A particle in a polyiamond of 35 triangles

·· ·· ▲A ·· ▲B ▼C ▲D ▼E ▲F
▼G ▲H ▼I ▲J ▼K ▲L ▼M ▲N ▼O
▲P ▼Q ▲R ▼S ▲T ▼U ▲V ▼W ▲X
▼Y ▲Z ▼a ▲b ▼c ▲d ▼e ·· ··
·· ▼f ▲g ▼h ·· ▼i ·· ·· ··

These equilateral triangles of side 1 are joined along their common edges. Bound the lowest eigenvalue λ₁ of the continuum −∇² with hard walls. How fast do the bounds converge?

Bounds are rounded outwards (lower ones down, upper ones up), and the tabulated levels μ are rounded down. Gaps and errors come from the printed numbers.

The area is 35√3/4, so Faber–Krahn gives λ₁ ≥ 1.198. Along the three lattice directions, chord lengths ℓ are at most (5, 5, 4) in J, R, S and T; (5, 4, 4) in a, b and c; (4, 4, 4) in d. Each chord costs at least π²/ℓ², |∇ψ|² is 2/3 of the three squared derivatives' sum, and no triangle, listed or not, has a smaller Σ1/ℓ² than the first, so λ₁ ≥ (2π²/3)(1/25 + 1/25 + 1/16) ≥ 0.9376.

Crouzeix–Raviart functions are linear on each triangle and match only at edge midpoints. Their lowest level μ obeys μu = 16u − 4s, where s sums u over the other edges of an edge's two triangles. By Collatz–Wielandt, the largest s/u for any positive u on the 43 inner edges bounds μ from below:

edge | u | s | s/u ≤
AI | 31 | 47 + 66 = 113 | 3.646
BC | 19 | 46 + 24 = 70 | 3.685
BK | 46 | 19 + 75 + 75 = 169 | 3.674
CD | 24 | 19 + 22 + 45 = 86 | 3.584
DE | 22 | 24 + 45 + 9 = 78 | 3.546
DM | 45 | 24 + 22 + 69 + 50 = 165 | 3.667
EF | 9 | 22 + 11 = 33 | 3.667
FO | 11 | 9 + 28 = 37 | 3.364
GH | 26 | 47 + 48 = 95 | 3.654
HI | 47 | 31 + 26 + 48 + 66 = 171 | 3.639
HQ | 48 | 26 + 47 + 36 + 67 = 176 | 3.667
IJ | 66 | 31 + 47 + 75 + 89 = 242 | 3.667
JK | 75 | 46 + 66 + 89 + 75 = 276 | 3.680
JS | 89 | 66 + 75 + 89 + 97 = 327 | 3.675
KL | 75 | 46 + 75 + 69 + 84 = 274 | 3.654
LM | 69 | 45 + 75 + 84 + 50 = 254 | 3.682
LU | 84 | 75 + 69 + 92 + 73 = 309 | 3.679
MN | 50 | 45 + 69 + 28 + 42 = 184 | 3.680
NO | 28 | 11 + 50 + 42 = 103 | 3.679
NW | 42 | 50 + 28 + 50 + 25 = 153 | 3.643
PQ | 36 | 48 + 17 + 67 = 132 | 3.667
PY | 17 | 36 + 25 = 61 | 3.589
QR | 67 | 48 + 36 + 89 + 73 = 246 | 3.672
RS | 89 | 89 + 67 + 73 + 97 = 326 | 3.663
Ra | 73 | 67 + 89 + 50 + 62 = 268 | 3.672
ST | 97 | 89 + 89 + 92 + 85 = 355 | 3.660
TU | 92 | 84 + 97 + 85 + 73 = 339 | 3.685
Tc | 85 | 97 + 92 + 66 + 57 = 312 | 3.671
UV | 73 | 84 + 92 + 50 + 43 = 269 | 3.685
VW | 50 | 42 + 73 + 43 + 25 = 183 | 3.660
Ve | 43 | 73 + 50 + 34 = 157 | 3.652
WX | 25 | 42 + 50 = 92 | 3.680
YZ | 25 | 17 + 50 + 24 = 91 | 3.640
Za | 50 | 73 + 25 + 24 + 62 = 184 | 3.680
Zf | 24 | 25 + 50 + 11 = 86 | 3.584
ab | 62 | 73 + 50 + 66 + 39 = 228 | 3.678
bc | 66 | 85 + 62 + 39 + 57 = 243 | 3.682
bh | 39 | 62 + 66 + 14 = 142 | 3.642
cd | 57 | 85 + 66 + 34 + 25 = 210 | 3.685
de | 34 | 43 + 57 + 25 = 125 | 3.677
di | 25 | 57 + 34 = 91 | 3.640
fg | 11 | 24 + 14 = 38 | 3.455
gh | 14 | 39 + 11 = 50 | 3.572

So μ ≥ 16 − 4×269/73 = 92/73, from UV. Liu's bound 1/λ₁ ≤ 1/μ + (0.1893h)² allows for what such functions miss on triangles of side h. With h = 1 it gives λ₁ ≥ 1.205. From above, take a continuous piecewise linear ψ with these values on the lattice with h = 1/2, where dots lie on the wall:

             ·       ·   ·   ·   ·   ·
           ·   ·   ·   4   5   4   2   ·
 ·   ·   ·   3   ·   8  10   9   6   2   ·
   ·   3   7   9  12  15  14  10   5   ·
     ·   8  13  16  18  17  13   7   ·
   ·   6  13  17  19  18  14   8   3   ·
 ·   4  10  14  17  16  13   8   ·   ·   ·
   ·   5  10  12  11   9   6   ·
     ·   5   7   6   ·   3   ·
       ·   3   3   ·   ·   ·
         ·   ·   ·       ·

With Σψ² = 5686 and Σψψ′ = 15342 over neighbouring pairs, λ₁ ≤ 32(17058 − 15342)/(17058 + 15342) ≤ 1.695. On finer meshes, the same two methods give:

h | edges | μ | lower | upper | gap/upper | time
1/2 | 191 | 1.4655 | 1.4465 | 1.6855 | 14% | 20 ms
1/4 | 802 | 1.52129 | 1.51612 | 1.60380 | 5.5% | 40 ms
1/8 | 3284 | 1.54355 | 1.54221 | 1.57588 | 2.1% | 90 ms
1/16 | 13288 | 1.55253 | 1.55219 | 1.56558 | 0.86% | 1.0 s (also bounding λ₂ to λ₅)

Given λ₂ ≥ 2.91 from the last mesh, Lehmann–Goerisch with 2949 quartic functions narrows this to 1.558804 ≤ λ₁ ≤ 1.558869.

Against λ₁ ≈ 1.55884, halving h divides the lower bound's error by 2.63, 2.57 and 2.50 in turn, and the upper bound's by 2.82, 2.64 and 2.53. The widest corners are 300°, where ψ grows as r^(3/5), so the factor should tend to 2^(6/5) = 2.30 rather than 4.